Ising model on the hyperkagome lattice, with J₁, J₂ and h

The infinite hyperkagome lattice has sites (1,−1,−1), (2,0,−1), (−1,1,−1), (1,0,0), (0,1,0), (−1,2,0), (−1,−1,1), (0,0,1), (2,2,1), (0,−1,2), (2,1,2), (1,2,2), repeated with periods (4,0,0), (0,4,0) and (0,0,4), with metric R² = x² + y² + z². Each site has a spin σ = ±1, and H = Σ J σᵢσⱼ − Σ h σᵢ, counting each pair once, with couplings labelled by symmetry class.

class | R² | example | pairs per site
1 | 2 | (1,0,0) to (0,1,0) | 2
2 | 6 | (2,0,−1) to (0,1,0) | 2

Bound the ground-state energy per site, E₀, for (J₁, J₂, h) = (−3, 1, 2), (1, −1, 1), (3, 3, 1) and (2, 1, 2).

With spatial averages M = ⟨σ⟩ and C = ⟨σᵢσⱼ⟩, the energy per site is E = 2J₁C₁ + 2J₂C₂ − hM. An inequality that holds in every state of a small cluster can be averaged over all the cluster's symmetry images. That makes it a linear constraint on these moments in any configuration, periodic or not. Below, a, b, c, … are the values on a cluster's sites, in order, and brackets give the classes of their pairs. Each step adds a constraint that the last optimum violates, and minimizes E again. The steps were picked from a wider search, with the final certificate known.

For (−3, 1, 2), E = −2M − 6C₁ + 2C₂. Term by term, E ≥ −10 at the moments (M, C₁, C₂) = (1, 1, −1).
On the pair a (2,0,−1), b (0,1,0) [in class 2], L₁ = ⟨(1−a)(1−b)⟩ = 1 − 2M + C₂ ≥ 0. It was −2 at the last optimum; now linear programming gives E ≥ −8 at (0, 1, −1).
On the triangle a (2,0,−1), b (1,0,0), c (0,1,0) [ab, bc in class 1; ac in 2], ⟨(a−b+c)²⟩ = 3 − 4C₁ + 2C₂ ≥ 1, as the sum is odd, so L₂ = 1 − 2C₁ + C₂ ≥ 0. It was −2; now E ≥ −6 at (1, 1, 1).
The certificate is E + 6 = L₁ + L₂ + 4(1 − C₁), in which no term is negative. From above, a search of periodic cells suggests σ = +1 everywhere. Per cell 0 of 24 and 0 of 24 pairs are antiparallel, which matches the optimum, so E₀ = −6.
Relative to the ordering energy (a uniformly random configuration’s energy minus this one’s), 6, the gap went 67%, 33%, 0, and dropping one constraint reopens it to 33% (L₂). Dropping just L₁ costs nothing. For general couplings the multipliers are h/2 on L₁, (4J₂ − h)/2 on L₂ and h − 2J₁ − 4J₂ on (1 − C₁). Varying h alone, the proof holds for 0 ≤ h ≤ 4.

For (1, −1, 1), E = −M + 2C₁ − 2C₂. With L₁ and L₂, E ≥ −5 at (1, −1, 1).
On (1,0,0), (0,1,0) [in class 1], L₃ = ⟨(1−a)(1−b)⟩ = 1 − 2M + C₁ ≥ 0. It was −2; now E ≥ −4 at (0, −1, 1).
On (1,0,0), (0,1,0), (0,0,1) [all pairs in class 1], (a+b+c)² ≥ 1 gives L₄ = 1 + 3C₁ ≥ 0. It was −2; now E ≥ −3 at (1/3, −1/3, 1).
The certificate is E + 3 = (1/2)L₃ + (1/2)L₄ + 2(1 − C₂). Take σ = −1 only where 2x + y ≡ 2, 3 mod 4 (12-site cell). Per cell 16 of 24 and 0 of 24 pairs are antiparallel, which matches the optimum, so E₀ = −3.
Relative to the ordering energy, 3, the gap went 67%, 33%, 0, and dropping one constraint reopens it to 22% (L₃) or 33% (L₄). As M = 1/3 − (1/2)L₃ + (1/6)L₄, any configuration within ε of E₀ has 1/3 − ε ≤ M ≤ 1/3 + (1/3)ε.

For (3, 3, 1), E = −M + 6C₁ + 6C₂. With L₁ to L₄, E ≥ −8 at (0, −1/3, −1).
On the sites of L₂, (a+b+c)² ≥ 1 gives L₅ = 1 + 2C₁ + C₂ ≥ 0. It was −2/3; now E ≥ −6 at (0, 0, −1).
The certificate is E + 6 = (1/2)L₁ + 3L₅ + (5/2)(1 + C₂). Take σ = −1 only at (3,2,0), (3,3,1), (0,3,2), (2,0,3), (3,1,3), (1,3,3), with periods (4,0,0), (0,4,0), (0,0,4) (12-site cell). Per cell 12 of 24 and 24 of 24 pairs are antiparallel, which matches the optimum, so E₀ = −6.
Relative to the ordering energy, 6, the gap went 33%, 0, and dropping one constraint reopens it to 8.3% (L₁) or 33% (L₅). For general couplings the multipliers are h/2 on L₁, J₁ on L₅ and (4J₂ − 2J₁ − h)/2 on (1 + C₂). Varying h alone, the proof holds for 0 ≤ h ≤ 6.

For (2, 1, 2), E = −2M + 4C₁ + 2C₂. With L₁ to L₅, E ≥ −8/3 at (1/3, −1/3, −1/3).
On a cluster of 13 sites, optimized weights (not listed), checked on all 2¹³ states, give L₆ = 29 − 34M + 45C₁ + 20C₂ ≥ 0. It was −4; now E ≥ −32/13 at (3/13, −3/13, −7/13).
The certificate is E + 32/13 = (5/39)L₁ + (11/13)L₅ + (2/39)L₆. Take σ = −1 only at (0,0,−3), (4,0,−3), (3,3,−3), (2,1,−2), (0,3,−2), (2,4,−1), (1,7,−1), (0,−3,0), (3,−2,0), (−3,0,0), (1,0,0), (5,0,0), (−4,1,0), (0,1,0), (4,1,0), (0,0,1), (−2,2,1), (2,2,1), (6,2,1), (0,4,1), (−1,7,1), (3,7,1), (1,−2,2), (4,−1,2), (2,1,2), (−3,2,2), (1,2,2), (5,2,2), (−2,5,2), (2,5,2), (0,7,2), (2,−4,3), (3,−3,3), (−2,0,3), (7,1,3), (1,0,4), (−1,2,4), (2,2,5), (−1,3,5), (0,−1,6), (2,0,7), (−1,1,7), (3,1,7), (1,3,7), with periods (4,4,4), (4,4,−8), (4,−8,4) (108-site cell). Per cell 136 of 216 and 160 of 216 pairs are antiparallel, and the moments are (5/27, −7/27, −13/27), so −32/13 ≤ E₀ ≤ −64/27. The gap, (5/39)·(4/27) + (2/39)·(38/27) = 32/351, comes from L₁ = 4/27 and L₆ = 38/27. The search did not close it.
Relative to the ordering energy, 64/27, the gap went 13%, 3.8%, and dropping one constraint widens it to 6.7% (L₁), 26% (L₅) or 13% (L₆). The simpler choice of σ = −1 only at (3,1,−1), (3,−2,0), (0,1,0), (2,2,1), (3,3,1), (1,−2,2), (0,−1,2), (2,0,3), (1,3,3), (1,0,4), with periods (4,0,0), (0,4,4), (0,4,−4) (24-site cell) has moments (1/6, −1/3, −1/3), so the certificate's nonzero terms are L₁ = 1/3 and L₆ = 5/3, and it lies (5/39)·(1/3) + (2/39)·(5/3) = 5/39 above the lower bound.

The searches whose results were kept took 0.9 s.